From DQ towards DQG, one inequality at a time: PSeP, (8e, 6o)

The model geometry is linear, with these bond lengths in Å: each P–Se 2.03. H is the Coulomb Hamiltonian of 8 electrons in the 6 natural orbitals of a ¹Ag CASSCF/cc-pVDZ solution, with 28 inner orbitals (10 ag, 1 b₁g, 2 b₂g, 2 b₃g, 7 b₁u, 3 b₂u, 3 b₃u) kept full. This finite model is defined by its integrals in double precision, and its lower bounds say nothing about the continuum.

Orbitals (D2h labels; main atomic weights):
1 (b₂u), 2 (b₃u): π(P–Se); Se 4p 72%, P 3p 27%
3 (b₂g), 4 (b₃g): nonbonding π; P 3p 98%
5 (b₂u), 6 (b₃u): π*(P–Se); P 3p 73%, Se 4p 27%

The determinant Φ with occupations |222200⟩ lies at −3081.1432 hartree. E is H's lowest singlet eigenvalue, in millihartree (mEh) from there, and −E will be called the correlation energy. Starting from the DQ lower bound, how much does each short violated inequality of type G buy?

Energy bounds are rounded outwards (lower ones down, upper ones up). The gaps and percentages that follow come from the printed numbers.

⟨H⟩ is linear in the one- and two-electron density matrices (the moments), so its minimum under conditions that every state obeys is a lower bound, here certified in interval arithmetic. The minimizing moments are called the optimum. With annihilators a, occupations n = a†a and their total N, ⟨B†B⟩ ≥ 0 for any linear combination B of monomials aa (D), a†a† (Q) or a†a (G). The moments are spin-invariant, and obey the sum rules ⟨X(N − 8)⟩ = ⟨XS_z⟩ = 0 for X = 1 or a†a.

Full CI (33 ¹Ag functions) gives a state Ψ with the leading weights |222200⟩ 0.814, |222020⟩ 0.051, |220202⟩ 0.051, |221111⟩ 0.051, |220022⟩ 0.010, |112211⟩ 0.0068 and occupations 1.982, 1.982, 1.818, 1.818, 0.200, 0.200. Ψ proves E ≤ −100.30 and is numerically exact, so a lower bound's gap to that is its own slack. DQ gives E ≥ −384.8, a gap of 284% of the correlation energy, and DQG gives E ≥ −107.85 (7.5%, in 0.08 s). Each step below finds a few monomials that expose a violation in the last optimum, imposes the condition on all their combinations (a small block of its matrix), and minimizes again. Progress is given as a share of the way from DQ to DQG. Moments are uncertified, and those of the DQ optimum include the occupations 1.935, 1.935, 1.295, 1.295, 0.770, 0.770.

Step 1. The optimum violates G on orbitals 3, 4 [nonbonding π] and 5, 6 [π*(P–Se)]. Take B₁ = a†₅↑a₄↑, B₂ = a†₃↑a₆↑ and B₃ = a†₃↓a₆↓.
rounded mean of | Ψ | DQ
B₁†B₁ = n₄↑(1−n₅↑) = n₄↑ − n₄↑n₅↑ | 0.894 | 0.615
B₂†B₂ = (1−n₃↑)n₆↑ = n₆↑ − n₃↑n₆↑ | 0.086 | 0.353
B₃†B₃ = (1−n₃↓)n₆↓ = n₆↓ − n₃↓n₆↓ | 0.086 | 0.353
B₁†B₂ = a†₄↑a₅↑a†₃↑a₆↑ = −a†₃↑a†₄↑a₆↑a₅↑ | −0.061 | −0.454
B₁†B₃ = a†₄↑a₅↑a†₃↓a₆↓ = −a†₃↓a†₄↑a₆↓a₅↑ | −0.130 | −0.463
B₂†B₃ = a†₆↑a₃↑a†₃↓a₆↓ = −a†₃↓a†₆↑a₆↓a₃↑ | 0.017 | 0.000
For B = B₁ + B₂ + B₃, the last column gives ⟨B†B⟩ = 0.615 + 0.353 + 0.353 − 2×0.454 − 2×0.463 + 2×0.000 = −0.513, against 0.718 in Ψ. Then E ≥ −380.9, up by 3.9, and 1.4% of the way.

Step 2. The optimum violates G on orbitals 3, 4 [nonbonding π] and 5, 6 [π*(P–Se)]. Take B₁ = a†₆↓a₃↓, B₂ = a†₃↑a₆↑ and B₃ = a†₄↓a₅↓.
rounded mean of | Ψ | after step 1
B₁†B₁ = n₃↓(1−n₆↓) = n₃↓ − n₃↓n₆↓ | 0.894 | 0.578
B₂†B₂ = (1−n₃↑)n₆↑ = n₆↑ − n₃↑n₆↑ | 0.086 | 0.387
B₃†B₃ = (1−n₄↓)n₅↓ = n₅↓ − n₄↓n₅↓ | 0.086 | 0.379
B₁†B₂ = a†₃↓a₆↓a†₃↑a₆↑ = a†₃↑a†₃↓a₆↓a₆↑ | −0.227 | −0.407
B₁†B₃ = a†₃↓a₆↓a†₄↓a₅↓ = −a†₃↓a†₄↓a₆↓a₅↓ | −0.061 | −0.354
B₂†B₃ = a†₆↑a₃↑a†₄↓a₅↓ = −a†₄↓a†₆↑a₅↓a₃↑ | 0.029 | −0.182
For B = B₁ + B₂ + B₃, the last column gives ⟨B†B⟩ = 0.578 + 0.387 + 0.379 − 2×0.407 − 2×0.354 − 2×0.182 = −0.542, against 0.548 in Ψ. Then E ≥ −375.1, up by 5.8, and 3.5% of the way.

Step 3. The optimum violates G on orbitals 3, 4 [nonbonding π] and 5, 6 [π*(P–Se)]. Take B₁ = a†₆↑a₅↓ and B₂ = a†₃↑a₄↓.
rounded mean of | Ψ | after step 2
B₁†B₁ = n₅↓(1−n₆↑) = n₅↓ − n₅↓n₆↑ | 0.062 | 0.054
B₂†B₂ = (1−n₃↑)n₄↓ = n₄↓ − n₃↑n₄↓ | 0.058 | 0.029
B₁†B₂ = a†₅↓a₆↑a†₃↑a₄↓ = a†₃↑a†₅↓a₆↑a₄↓ | −0.029 | 0.194
In the last column the cross term's size exceeds the Cauchy–Schwarz limit √(0.054×0.029) = 0.040. For B = B₁ − B₂, ⟨B†B⟩ = 0.054 + 0.029 − 2×0.194 = −0.305, against 0.178 in Ψ. Then E ≥ −363.2, up by 11.9, and 7.8% of the way.

Step 4. The optimum violates G on orbitals 3, 4 [nonbonding π]. Take B₁ = a†₄↑a₄↓ and B₂ = a†₃↑a₃↓.
rounded mean of | Ψ | after step 3
B₁†B₁ = (1−n₄↑)n₄↓ = n₄↓ − n₄↑n₄↓ | 0.028 | 0.034
B₂†B₂ = (1−n₃↑)n₃↓ = n₃↓ − n₃↑n₃↓ | 0.028 | 0.033
B₁†B₂ = a†₄↓a₄↑a†₃↑a₃↓ = a†₃↑a†₄↓a₄↑a₃↓ | −0.017 | −0.220
In the last column the cross term's size exceeds the Cauchy–Schwarz limit √(0.034×0.033) = 0.033. For B = B₁ + B₂, ⟨B†B⟩ = 0.034 + 0.033 − 2×0.220 = −0.373, against 0.022 in Ψ. Then E ≥ −345.1, up by 18.1, and 14% of the way.

Step 5. The optimum violates G on orbitals 3, 4 [nonbonding π] and 5, 6 [π*(P–Se)]. Take B₁ = a†₅↓a₄↓, B₂ = a†₄↑a₅↑ and B₃ = a†₃↑a₆↑.
rounded mean of | Ψ | after step 4
B₁†B₁ = n₄↓(1−n₅↓) = n₄↓ − n₄↓n₅↓ | 0.894 | 0.513
B₂†B₂ = (1−n₄↑)n₅↑ = n₅↑ − n₄↑n₅↑ | 0.086 | 0.419
B₃†B₃ = (1−n₃↑)n₆↑ = n₆↑ − n₃↑n₆↑ | 0.086 | 0.368
B₁†B₂ = a†₄↓a₅↓a†₄↑a₅↑ = a†₄↑a†₄↓a₅↓a₅↑ | −0.227 | −0.392
B₁†B₃ = a†₄↓a₅↓a†₃↑a₆↑ = −a†₃↑a†₄↓a₆↑a₅↓ | −0.130 | −0.337
B₂†B₃ = a†₅↑a₄↑a†₃↑a₆↑ = −a†₃↑a†₅↑a₆↑a₄↑ | 0.060 | −0.149
For B = B₁ + B₂ + B₃, the last column gives ⟨B†B⟩ = 0.513 + 0.419 + 0.368 − 2×0.392 − 2×0.337 − 2×0.149 = −0.456, against 0.472 in Ψ. Then E ≥ −314.6, up by 30.5, and 25% of the way.

Step 6. The optimum violates G on orbitals 3, 4 [nonbonding π] and 5, 6 [π*(P–Se)]. Take B₁ = a†₄↑a₃↓, B₂ = a†₆↑a₅↓ and B₃ = a†₅↑a₆↓.
rounded mean of | Ψ | after step 5
B₁†B₁ = n₃↓(1−n₄↑) = n₃↓ − n₃↓n₄↑ | 0.058 | 0.254
B₂†B₂ = n₅↓(1−n₆↑) = n₅↓ − n₅↓n₆↑ | 0.062 | 0.251
B₃†B₃ = (1−n₅↑)n₆↓ = n₆↓ − n₅↑n₆↓ | 0.062 | 0.205
B₁†B₂ = a†₃↓a₄↑a†₆↑a₅↓ = a†₃↓a†₆↑a₅↓a₄↑ | 0.003 | 0.000
B₁†B₃ = a†₃↓a₄↑a†₅↑a₆↓ = a†₃↓a†₅↑a₆↓a₄↑ | −0.029 | 0.258
B₂†B₃ = a†₅↓a₆↑a†₅↑a₆↓ = −a†₅↑a†₅↓a₆↓a₆↑ | −0.013 | 0.268
For B = B₁ + B₂ − B₃, the last column gives ⟨B†B⟩ = 0.254 + 0.251 + 0.205 + 2×0.000 − 2×0.258 − 2×0.268 = −0.342, against 0.272 in Ψ. Then E ≥ −312.4, up by 2.2, and 26% of the way.

Step 7. The optimum violates G on orbitals 3, 4 [nonbonding π] and 5, 6 [π*(P–Se)]. Take B₁ = a†₃↑a₅↓, B₂ = a†₅↑a₃↓ and B₃ = a†₆↑a₄↓.
rounded mean of | Ψ | after step 6
B₁†B₁ = (1−n₃↑)n₅↓ = n₅↓ − n₃↑n₅↓ | 0.030 | 0.206
B₂†B₂ = n₃↓(1−n₅↑) = n₃↓ − n₃↓n₅↑ | 0.839 | 0.203
B₃†B₃ = n₄↓(1−n₆↑) = n₄↓ − n₄↓n₆↑ | 0.839 | 0.193
B₁†B₂ = a†₅↓a₃↑a†₅↑a₃↓ = −a†₅↑a†₅↓a₃↓a₃↑ | 0.028 | 0.151
B₁†B₃ = a†₅↓a₃↑a†₆↑a₄↓ = a†₅↓a†₆↑a₄↓a₃↑ | 0.130 | 0.214
B₂†B₃ = a†₃↓a₅↑a†₆↑a₄↓ = −a†₃↓a†₆↑a₅↑a₄↓ | 0.007 | 0.000
For B = B₁ − B₂ − B₃, the last column gives ⟨B†B⟩ = 0.206 + 0.203 + 0.193 − 2×0.151 − 2×0.214 + 2×0.000 = −0.128, against 1.406 in Ψ. Then E ≥ −311.7, up by 0.7, and 26% of the way.

Step 8. The optimum violates G on orbitals 1 [π(P–Se)], 3, 4 [nonbonding π] and 5, 6 [π*(P–Se)]. Take B₁ = a†₃↑a₁↓, B₂ = a†₆↑a₄↓ and B₃ = a†₃↑a₅↓.
rounded mean of | Ψ | after step 7
B₁†B₁ = n₁↓(1−n₃↑) = n₁↓ − n₁↓n₃↑ | 0.090 | 0.400
B₂†B₂ = n₄↓(1−n₆↑) = n₄↓ − n₄↓n₆↑ | 0.839 | 0.204
B₃†B₃ = (1−n₃↑)n₅↓ = n₅↓ − n₃↑n₅↓ | 0.030 | 0.204
B₁†B₂ = a†₁↓a₃↑a†₆↑a₄↓ = a†₁↓a†₆↑a₄↓a₃↑ | −0.001 | −0.081
B₁†B₃ = (1 − n₃↑)a†₁↓a₅↓ | −0.006 | 0.122
B₂†B₃ = a†₄↓a₆↑a†₃↑a₅↓ = a†₃↑a†₄↓a₆↑a₅↓ | 0.130 | 0.204
For B = B₁ + 2B₂ − 2B₃, the last column gives ⟨B†B⟩ = 0.400 + 4×0.204 + 4×0.204 − 4×0.081 − 4×0.122 − 8×0.204 = −0.412, against 2.546 in Ψ. Then E ≥ −308.5, up by 3.2, and 28% of the way.

Step 9. The optimum violates G on orbitals 1 [π(P–Se)], 3, 4 [nonbonding π] and 5, 6 [π*(P–Se)]. Take B₁ = a†₆↑a₃↑, B₂ = a†₄↓a₅↓ and B₃ = a†₁↑a₄↑.
rounded mean of | Ψ | after step 8
B₁†B₁ = n₃↑(1−n₆↑) = n₃↑ − n₃↑n₆↑ | 0.894 | 0.480
B₂†B₂ = (1−n₄↓)n₅↓ = n₅↓ − n₄↓n₅↓ | 0.086 | 0.425
B₃†B₃ = (1−n₁↑)n₄↑ = n₄↑ − n₁↑n₄↑ | 0.009 | 0.078
B₁†B₂ = a†₃↑a₆↑a†₄↓a₅↓ = −a†₃↑a†₄↓a₆↑a₅↓ | −0.130 | −0.244
B₁†B₃ = a†₃↑a₆↑a†₁↑a₄↑ = a†₁↑a†₃↑a₆↑a₄↑ | 0.008 | 0.078
B₂†B₃ = a†₅↓a₄↓a†₁↑a₄↑ = a†₁↑a†₅↓a₄↓a₄↑ | 0.002 | 0.169
For B = B₁ + B₂ − 2B₃, the last column gives ⟨B†B⟩ = 0.480 + 0.425 + 4×0.078 − 2×0.244 − 4×0.078 − 4×0.169 = −0.259, against 0.716 in Ψ. Then E ≥ −305.8, up by 2.7, and 29% of the way.

Step 10. The optimum violates G on orbitals 2 [π(P–Se)], 3, 4 [nonbonding π] and 5, 6 [π*(P–Se)]. Take B₁ = a†₃↓a₆↓, B₂ = a†₄↑a₅↑ and B₃ = a†₂↑a₃↑.
rounded mean of | Ψ | after step 9
B₁†B₁ = (1−n₃↓)n₆↓ = n₆↓ − n₃↓n₆↓ | 0.086 | 0.419
B₂†B₂ = (1−n₄↑)n₅↑ = n₅↑ − n₄↑n₅↑ | 0.086 | 0.408
B₃†B₃ = (1−n₂↑)n₃↑ = n₃↑ − n₂↑n₃↑ | 0.009 | 0.080
B₁†B₂ = a†₆↓a₃↓a†₄↑a₅↑ = −a†₄↑a†₆↓a₅↑a₃↓ | 0.029 | −0.187
B₁†B₃ = a†₆↓a₃↓a†₂↑a₃↑ = a†₂↑a†₆↓a₃↓a₃↑ | −0.002 | −0.163
B₂†B₃ = a†₅↑a₄↑a†₂↑a₃↑ = a†₂↑a†₅↑a₄↑a₃↑ | 0.000 | −0.093
For B = B₁ + B₂ + 2B₃, the last column gives ⟨B†B⟩ = 0.419 + 0.408 + 4×0.080 − 2×0.187 − 4×0.163 − 4×0.093 = −0.251, against 0.258 in Ψ. Then E ≥ −304.3, up by 1.5, and 29% of the way.

Some later steps, taken in the same way:
step | type | the block's lowest eigenvalue | E ≥ | of the way | gap over −E
15 | G | −0.039 | −299.8 | 31% | 199%
20 | G | −0.025 | −296.2 | 32% | 195%
30 | G | −0.0059 | −291.9 | 34% | 191%
40 | G | −0.00015 | −291.0 | 34% | 190%

At step 10, withdrawing the block of step 1, 2, 3, 4, 5, 6, 7, 8, 9 or 10 would cost under 0.1, 48.3, under 0.1, under 0.1, 31.6, 2.0, 0.2, 5.0, 2.2 or 1.5 mEh. After step 40, the whole matrix still has an eigenvalue of −0.73 in G.